A moment bootstrap for the spinless t–V model on the sawtooth chain at n = 1/2

Spinless fermions move on an infinite one-dimensional lattice with sites A and B in each cell. Each cell's bonds, with the far end's cell offset in brackets, are of two types:
  α (base): A–A(1), with t = 1
  β (teeth): A–B, B–A(1), with t = 1.4
Coordination numbers are 4 for A, and 2 for B.

  H = Σ_bonds [−t T_ij + V q_i q_j],

with T_ij = c†_i c_j + h.c. and q_i = n_i − ½. Here V = −1. There are n = 1/2 fermions per site, or 1 per cell, and e is the ground-state energy per site. Which families of operators raise the lower bound on e most?

Bounds on e are rounded outwards (lower ones down, upper ones up), and a tiny safety margin can shift even round values. Gaps and percentages come from the rounded bounds.

For any operators O_a, the matrix ⟨O_a† O_b⟩ is positive semidefinite. The expectation values (moments) of a ground state averaged over the symmetries of H obey this. So the least energy of all symmetric moments that do, and that have the given density, is a lower bound, which a sum of squares certifies. Sites are named by position, so B1 is site B of cell 1. The equations of motion
  [c(A1), H] = −[c(A0) + c(A2)] − 1.4 [c(B0) + c(B1)] − [q(A0) + q(B0) + q(B1) + q(A2)] c(A1),
  [c(B0), H] = −1.4 [c(A0) + c(A1)] − [q(A0) + q(A1)] c(B0)
suggest which O to try.

Positive density matrices on single bonds, kept throughout, give e ≥ −1.525001. At that optimum the amplitudes g = ⟨c†_i c_j⟩ around site A have Σg² = 4 × 0.500² ≈ 1.000, above Pauli's limit ⟨n⟩(1 − ⟨n⟩) = 0.500 × 0.500 ≈ 0.250. Operators are taken from windows: those of radius 0 to 7, counted in bonds, around the site B0 hold 1, 3, 7, 11, 15, 19, 23 and 27 sites. Taking as O every c_i and c†_i in the largest window gives −0.987013. With windows of radius 0, 1, 2, 3, 5 and 7 this bound is −1.525001, −1.011397, −0.990923, −0.987842, −0.987064 and −0.987013.

Upper bounds come from trial states. Uncorrelated sites, filled at random, have energy 0. A Hartree–Fock state with about equal densities on equivalent sites gives e ≤ −0.888006. A matrix-product state of bond dimension 16 gives e ≤ −0.890274. A gap is the distance from a lower bound to −0.890274, relative to the energy 0.890274 gained over the uncorrelated sites.

Each round now tries every remaining family and keeps the best. One-site operators fill the window of radius 6, and the others that of radius 5, which has 27 bonds. Here a pair i, j is a bond; a triple i, j, k is any three connected sites; l is two bonds from i. Adjoints are included. The 6-site ρ is the density matrix of the sites A0 B0 A1 B1 A2 B2. A ground state also has ⟨[H, O]⟩ = 0, which is tried for number-conserving O of low degree whose equation needs no new moments. Each entry is the rise of the rounded lower bound, in percent of the distance 0.096739 from −0.987013 to the upper bound, and 0 stands for anything under 0.05.
family | new moments at first | round 1 | round 2
{n_i, c†_i c_j} | 179 | 89.9 | 0.2
c_i c_j | 50 | 0 | 0
q_i c_j | 286 | 96.0 | 0.4
c†_i c_j c_k | 1088 | 96.9 | 0.6
q_i q_j c_k | 1135 | 37.3 | 0.5
c_i c_j c_k | 150 | 0 | 0
q_i c_l | 405 | 0 | 0.2
6-site ρ | 362 | 99.2 | kept
⟨[H, O]⟩ = 0 | 0 | no equations | 0
Most of what c†_i c_j c_k offered in round 1 is also supplied by 6-site ρ. Most of what q_i c_j offered in round 1 is also supplied by 6-site ρ.

In the ladder each row adds to those above it. The last columns are some uncertified means at one optimum. Sums and limits use their unrounded values.
added | moments | largest matrix | seconds for this solve alone | lower bound | gap | T_ij on α | q_i q_j on α | T_ij on β | q_i q_j on β | Σg² | Pauli's limit
bonds only | 6 | 2 | <0.1 | −1.525001 | 71% | 1.000 | −0.250 | 1.000 | −0.250 | 1.000 | 0.250
c_i | 42 | 27 | <0.1 | −0.987013 | 11% | 0.265 | 0.118 | 0.609 | −0.056 | 0.220 | 0.249
6-site ρ | 404 | 27 | 0.3 | −0.891077 | 0.090% | 0.316 | −0.018 | 0.592 | −0.088 | 0.226 | 0.247
c†_i c_j c_k | 1399 | 150 | 5 | −0.890490 | 0.024% | 0.318 | −0.019 | 0.592 | −0.088 | 0.226 | 0.246

From the bound −0.890490 after round 2, leaving out 6-site ρ costs 0.002777; c_i costs 0.000592; c†_i c_j c_k costs 0.000587.

Result: −0.890490 ≤ e ≤ −0.890274, a gap of 0.024%.